Is there a complete gap above band 1 of an oblique lattice with plane group p1?

An atom in the infinite continuum has H = −∇² + V with

V = 0.8 cos x − 0.4 cos(x − y) + 0.3 sin(x + y).

The coordinates are the phases bᵢ·r of the cell's reciprocal basis, so ∇² = ∂x² + 0.5∂x∂y + 1.5∂y², with energies in units of ħ²b₁²/2m. Reciprocal vectors G = (h, j) have integer entries, and |G|² = h² + 0.5hj + 1.5j². Bound Δ = min E₂(k) − max E₁(k), over the whole Brillouin zone of the primitive cell. Γ is the point k = 0.

Bounds are rounded outwards (lower ones down, upper ones up), and squared distances are rounded up. Percentages and bounds on Δ come from the printed numbers, unless marked “before rounding” or “by slope”.

Term by term V ≥ −(0.8×1 + 0.4×1 + 0.3×1) = −1.5, and subdividing the cell proves V ≥ v = −1.39. Treated as separate oscillators (uncertified), the wells give Δ ≈ 1.4.

well at (in units of π) | per primitive cell | V | curvatures κ | quanta √(2κ) | lowest level
(0.89, 0.77) | 1 | −1.39 | 0.911, 1.38 | 1.35, 1.66 | 0.12

Symmetry and time reversal leave 1/2 of the zone, a polygon with corners (3/23, −12/23), (−3/23, 12/23), (14/23, −10/23), (9/23, 10/23) and (9/23, −13/23), where |k|² ≤ 12/23. Plane waves up to a cutoff give upper bounds. On the rest H(k) ≥ d(G) = (|G| − |k|max)² − 1.39. If every d exceeds 0.9, subtracting Σ V|G⟩⟨G|V/(d − 0.9) over them (Schur) gives a lower matrix, whose levels below 0.9 are lower bounds at every k. Where a coarse search puts the edges, the two matrices give:

G² up to | waves | least d | E₁ at (1/2, −1/2) | E₂ at (0, 1/2)
4.5 | 13 | (√6 − 0.722)² − 1.39 ≈ 1.6 | [−0.109, −0.067] | [0.175, 0.211]
9 | 27 | (√12 − 0.722)² − 1.39 ≈ 6.1 | [−0.07838, −0.07798] | [0.20129, 0.20157]
18 | 51 | (√19.5 − 0.722)² − 1.39 ≈ 12.3 | [−0.078227, −0.078226] | [0.201401, 0.201402]

With 51 waves, the symmetry points and corners show that Δ ≤ 0.202 + 0.079 = 0.281:

k | levels for V = 0 | E₁ | E₂
Γ | 0, 1 (×2) | [−0.322, −0.321] | [0.787, 0.788]
(1/2, 0) | 1/4 (×2) | [−0.279, −0.278] | [0.477, 0.478]
(0, 1/2) | 3/8 (×2) | [−0.091, −0.090] | [0.201, 0.202]
(1/2, −1/2) | 1/2 (×2) | [−0.079, −0.078] | [0.266, 0.267]
(3/23, −12/23) | 9/23 (×2) | [−0.090, −0.089] | [0.211, 0.212]
(14/23, −10/23) | 12/23 (×3) | [−0.092, −0.091] | [0.275, 0.276]

In between, use that H(k) − |k|² is affine in k. Cut the domain into six cells and freeze the lowest state of each centre. Its energy is at least E₁ and convex in k, so the corners prove E₁ ≤ 0.058:

corners | top Ritz value there
(0, 0), (−3/23, 12/23), (9/23, 10/23) | −0.255, 0.027, 0.058
(3/23, −12/23), (0, 0), (6/23, −1/23) | 0.045, −0.308, −0.274
(3/23, −12/23), (14/23, −10/23), (6/23, −1/23) | 0.047, 0.005, −0.252
(3/23, −12/23), (14/23, −10/23), (9/23, −13/23) | −0.022, −0.005, −0.072
(6/23, −1/23), (0, 0), (9/23, 10/23) | −0.293, −0.268, 0.050
(6/23, −1/23), (14/23, −10/23), (9/23, 10/23) | −0.264, 0.000, 0.006

For E₂, cut the domain afresh, and in each cell add to the lower matrix a large multiple of the projector on the centre's lowest state. That has rank one, so the least eigenvalue μ is still at most E₂. For any point c, μ − |k − c|² is concave in k, so its least value at the corners bounds the whole cell. With rounded entries this gives E₂ ≥ −0.071:

corners | μ there | c | squared distance to c | least difference
(0, 0), (−3/23, 12/23), (9/23, 10/23) | 0.760, 0.126, 0.228 | (0.03, 0.5) | 0.384, 0.025, 0.126 | 0.101
(3/23, −12/23), (0, 0), (6/23, −1/23) | 0.090, 0.785, 0.583 | (3/23, −12/23) | 0, 0.392, 0.392 | 0.090
(3/23, −12/23), (14/23, −10/23), (6/23, −1/23) | 0.121, 0.257, 0.597 | (0.24, −0.5) | 0.014, 0.155, 0.318 | 0.102
(3/23, −12/23), (14/23, −10/23), (9/23, −13/23) | 0.206, 0.253, 0.257 | (0.33, −0.49) | 0.045, 0.090, 0.010 | 0.161
(6/23, −1/23), (0, 0), (9/23, 10/23) | 0.599, 0.752, 0.199 | (9/23, 10/23) | 0.392, 0.522, 0 | 0.199
(6/23, −1/23), (14/23, −10/23), (9/23, 10/23) | 0.568, 0.213, 0.201 | (0.5, 0) | 0.066, 0.272, 0.272 | −0.071

Conversely, E₁ ≥ −0.078227 at (1/2, −1/2) and E₂ ≤ 0.201402 at (0, 1/2), so Δ ≤ 0.279629. The slack is the distance to that, as a share of its size. Now bisect the worst cell repeatedly, each half keeping its parent's bound if that is better. Here the corner values and distances aren't rounded. For comparison, the last column uses only that √(E + 1.39) has slope at most 1 in k, with at least as many cells.

cells | max E₁ ≤ | min E₂ ≥ | Δ ≥ | slack | time | Δ ≥, by slope
3 + 3 | 0.139 | −0.314 | −0.453 | 262% | 15 ms | −3.127
6 + 6 | 0.058 | −0.065 | −0.123 | 144% | 39 ms | −1.870
24 + 24 | −0.027 | 0.182 | 0.209 | 25% | 0.2 s | −0.591
100 + 100 | −0.0763 | 0.2013 | 0.2776 | 0.73% | 0.8 s | −0.005
400 + 100 | −0.078226 | 0.201352 | 0.279578 | 0.018% | 1.6 s | 0.194

So 0.279578 ≤ Δ ≤ 0.279629, and the gap is complete. Before rounding, the cutoff's uncertainty in the two levels behind the upper bound makes up 2.7% of this interval. Discarding the cells whose bounds rule them out puts the maximum within 0.014 of (1/2, −1/2) and the minimum within 0.064 of (0, 1/2), up to symmetry, so the gap is indirect. The oscillator estimate is about 5.0 times the gap.

The same proof at other depths gives:

V scaled by | max E₁ | min E₂ | Δ
0.25 | [0.411, 0.412] | [0.340, 0.341] | [−0.072, −0.070]
0.5 | [0.270, 0.272] | [0.326, 0.328] | [0.054, 0.058]
0.75 | [0.104, 0.105] | [0.272, 0.273] | [0.167, 0.169]
1 | [−0.078227, −0.078226] | [0.201352, 0.201402] | [0.279578, 0.279629]

The gap opens between 0.25 and 0.5 times this depth.